A sum of squares for two coupled anharmonic coordinates

(a) A particle in two dimensions has H = −∇² + V with V = 4x⁴ + y⁴/4 − xy (ħ²/2m = 1). E₀ is its lowest energy. Enclose E₀ between a sum of squares and a Gaussian.
(b) As in (a), with V = 4x⁴ + y⁴/4 − 2xy.

Bounds are rounded outwards (lower ones down, upper ones up). Gaps and percentages come from the rounded numbers as printed.

(a) For any real vector field W, H = ΣAᵢ†Aᵢ + U with Aᵢ = ∂ᵢ + Wᵢ and U = V + div W − |W|². So E₀ ≥ min U.

W = (x/2, y/2) has div W = 1 and |W|² = x²/4 + y²/4, so
  U = 4x⁴ + y⁴/4 − x²/4 − xy − y²/4 + 1
    = 4(x² − y²/8 − 1/32)² + (3/16)(y² − 3/4)² + (xy − 1/2)² + 41/64
and E₀ ≥ 41/64 > 0.64.

W = (3x/2, y/2) has div W = 2 and |W|² = 9x²/4 + y²/4, so
  U = 4x⁴ + y⁴/4 − 9x²/4 − xy − y²/4 + 2
    = 4(x² − y²/8 − 9/32)² + (3/16)(y² − 17/12)² + (xy − 1/2)² + 203/192
and E₀ ≥ 203/192 > 1.05.

W = (3x/2 − y/4, y/2 − x/4) has div W = 2 and |W|² = 37x²/16 − xy + 5y²/16, so
  U = 4x⁴ + y⁴/4 − 37x²/16 − 5y²/16 + 2
    = 4(x² − 37/128)² + (1/4)(y² − 5/8)² + 6423/4096
and E₀ ≥ 6423/4096 > 1.56.

Upper bound. Let ψ² be Gaussian with covariance C = [[α, κ], [κ, β]] and mean 0, so that its kinetic energy is tr C⁻¹/4. Here ⟨V⟩ = 12α² + 3β²/4 − κ. With α = 1/5, β = 3/5 and κ = 0, E₀ ≤ (5/4 + 5/12) + (12/25 + 27/100) = 29/12 < 2.42.

So 1.56 ≤ E₀ ≤ 2.42, a gap of 35% of the zero-point energy (2.45). Numerically (uncertified) E₀ ≈ 2.329. On the same scale the lower bounds 0.64, 1.05 and 1.56 miss it by 69%, 52% and 31%, and the upper by 3.7%.

(b) W = (x/2, y/2) has div W = 1 and |W|² = x²/4 + y²/4, so
  U = 4x⁴ + y⁴/4 − x²/4 − 2xy − y²/4 + 1
    = 4(x² − y²/8 − 5/32)² + (3/16)(y² − 7/4)² + (xy − 1/2)² + (x − y/2)² + 5/64
and E₀ ≥ 5/64 > 0.07.

W = (x, y/2) has div W = 3/2 and |W|² = x² + y²/4, so
  U = 4x⁴ + y⁴/4 − x² − 2xy − y²/4 + 3/2
    = 4(x² − y²/8 − 1/8)² + (3/16)(y² − 1)² + (xy − 1)² + 1/4
and E₀ ≥ 1/4 = 0.25.

W = (3x/2 − y/2, y/2 − x/2) has div W = 2 and |W|² = 5x²/2 − 2xy + y²/2, so
  U = 4x⁴ + y⁴/4 − 5x²/2 − y²/2 + 2
    = 4(x² − 5/16)² + (1/4)(y² − 1)² + 87/64
and E₀ ≥ 87/64 > 1.35.

Upper bound. Here ⟨V⟩ = 12α² + 3β²/4 − 2κ. With α = 1/4, β = 1/2 and κ = 1/16, E₀ ≤ (32/31 + 16/31) + (3/4 + 3/16 − 1/8) = 1171/496 < 2.37.

So 1.35 ≤ E₀ ≤ 2.37, a gap of 37% of the zero-point energy (2.76). Numerically (uncertified) E₀ ≈ 2.261. On the same scale the lower bounds 0.07, 0.25 and 1.35 miss it by 79%, 73% and 33%, and the upper by 3.9%.